Certified bond orders and charges of a C₁₁H₁₁ cation with one hexagon in the Hubbard model

The neutral parent is C₁₁H₁₁, with the SMILES [CH2]C1=CC=CC(=C)C1=CC=C. Its 11 carbons, numbered in that order, have one π orbital each, and the 11 bonds are 1–2–…–7, 8–9–10–11, 2–8 and 6–8. The Hamiltonian is H = −t Σ hᵢⱼ + U Σ nᵢ↑nᵢ↓, where hᵢⱼ = Σσ (c†ᵢσ cⱼσ + h.c.) hops along a bond. Here t = 1 and U = 2, so energies are in units of t.

Consider the lowest state of this finite lattice model with 10 π electrons and total spin S = Sᶻ = 0, or the equal mixture if there are several. We bound its expectation values of 12 local operators X, such as h₁₀,₁₁, n₁₀, n₁↑n₁↓ and S₁₀·S₁₁. A bond's order is ⟨hᵢⱼ⟩/2.

Bounds are rounded outwards (lower ones down, upper ones up, after a tiny safety margin that can shift even round values). Ratios and percentages come from the printed numbers.

The Hückel levels are ±2.296, ±1.551, ±1.414, ±1.092, ±0.364 and 0, so 10 free electrons close a shell below a gap of 0.364. Atom by atom, the frontier orbitals are (0.42, 0.15, −0.03, −0.16, −0.03, 0.15, 0.42, −0.34, −0.43, 0.18, 0.49) at −0.364 and (0.50, 0, −0.50, 0, 0.50, 0, −0.50, 0, 0, 0, 0) at 0. A Lanczos vector of spin 0 over 213,444 determinants shows that the lowest singlet has ⟨H⟩ ≤ −9.6776, against −8.9394 for the best determinant found, a correlation energy of 0.7382. So that singlet's ⟨X⟩ lies between the least and greatest values over all moments that obey its ceiling on ⟨H⟩, make ⟨A†B⟩ a positive semidefinite matrix, and have ⟨A†Z⟩ = 0 for Z = Σnᵢ − 10 and the total Sᶻ and S⁺. They are also invariant under spin rotations and the symmetry (1↔7, 2↔6, 3↔5). A and B run over 1, cᵢσ, nᵢ, nᵢ↑nᵢ↓, cᵢ↑cᵢ↓ and the spins Sᵢ and the families below, together with adjoints, spin-rotated images and i ↔ j.

level | added | moments | ⟨H⟩ ≥ | room under the ceiling | room/correlation energy | seconds for all X
1 | nᵢ↓cᵢ↑ on the 11 atoms | 350 | −10.3141 | 0.6365 | 86% | 2.6
2 | Sᶻᵢcⱼ↑ + S⁻ᵢcⱼ↓ on the 11 bonds | 679 | −9.9991 | 0.3215 | 44% | 8.1
3 | Sᶻᵢcₖ↑ + S⁻ᵢcₖ↓ on the 14 pairs i, k two bonds apart; c†ᵢσ cⱼσ′ and cᵢσ cⱼσ′ on the 11 bonds | 1659 | −9.8647 | 0.1871 | 25% | 71
4 | stationarity conditions, ⟨[H, A†B]⟩ = 0, true of any eigenstate, for A and B of the form cᵢ↑ or nᵢ↓cᵢ↑ | 1738 | −9.8583 | 0.1807 | 24% | 85

Each end of each interval on ⟨X⟩ has its own verified certificate.

X | free electrons | level 1 | level 2 | level 3 | level 4 | symmetry-averaged trial state
h₁₂ | 1.449 | [0.52, 1.80] | [0.75, 1.67] | [0.859, 1.580] | [0.984, 1.465] | 1.305
h₂₃ | 1.029 | [0.26, 1.55] | [0.52, 1.41] | [0.650, 1.321] | [0.768, 1.187] | 1.006
h₂₈ | 0.820 | [0.18, 1.31] | [0.39, 1.22] | [0.500, 1.138] | [0.630, 1.023] | 0.809
h₃₄ | 1.335 | [0.63, 1.42] | [0.88, 1.41] | [0.993, 1.389] | [1.070, 1.327] | 1.267
h₁₀,₁₁ | 1.714 | [0.29, 1.99] | [0.70, 1.94] | [0.904, 1.877] | [1.081, 1.703] | 1.568
h₁₀,₁₁ − h₂₈ | 0.894 | [−0.69, 1.57] | [−0.27, 1.33] | [−0.046, 1.213] | [0.177, 1.002] | 0.759
n₃ | 0.750 | [0.49, 1.28] | [0.58, 1.15] | [0.637, 1.093] | [0.736, 1.002] | 0.808
n₁₀ | 1.000 | [0.37, 1.46] | [0.57, 1.32] | [0.667, 1.238] | [0.813, 1.052] | 0.985
n₁↑n₁↓ | 0.141 | [−0.01, 0.30] | [0.00, 0.22] | [0.009, 0.182] | [0.040, 0.131] | 0.081
n₈↑n₈↓ | 0.250 | [−0.01, 0.52] | [0.01, 0.41] | [0.033, 0.347] | [0.075, 0.255] | 0.180
S₂·S₈ | −0.063 | [−0.64, 0.64] | [−0.31, 0.06] | [−0.233, 0.017] | [−0.217, 0.006] | −0.089
S₁₀·S₁₁ | −0.276 | [−0.72, 0.72] | [−0.62, −0.04] | [−0.572, −0.124] | [−0.474, −0.190] | −0.408

Level 4 proves that bond 10–11 has a higher order than 2–8 and that the interaction lowers ⟨n₁↑n₁↓⟩. No level proves that the interaction lowers ⟨S₁₀·S₁₁⟩, that atom 10 has a positive π charge or that atom 3 has a positive π charge, as in the trial state. Subtracting level 4's intervals of h₁₀,₁₁ and h₂₈ would give [0.058, 1.073], 1.23 times as wide as bounding the difference itself. Stationarity narrows the intervals by 11% for S₂·S₈ up to 58% for n₁₀.

A worse trial state raises the ceiling. At level 3 the interval for h₂₈ then grows like this:

ceiling raised by | room | interval | width/√room
0 | 0.1871 | [0.500, 1.138] | 1.5
0.2 | 0.3871 | [0.331, 1.235] | 1.5
0.6 | 0.7871 | [0.086, 1.337] | 1.4
3 | 3.1871 | [−0.796, 1.415] | 1.2

From the first row to the third, the width goes as the room to the power 0.47, near the ½ expected if the least energy at fixed ⟨X⟩ is quadratic in ⟨X⟩.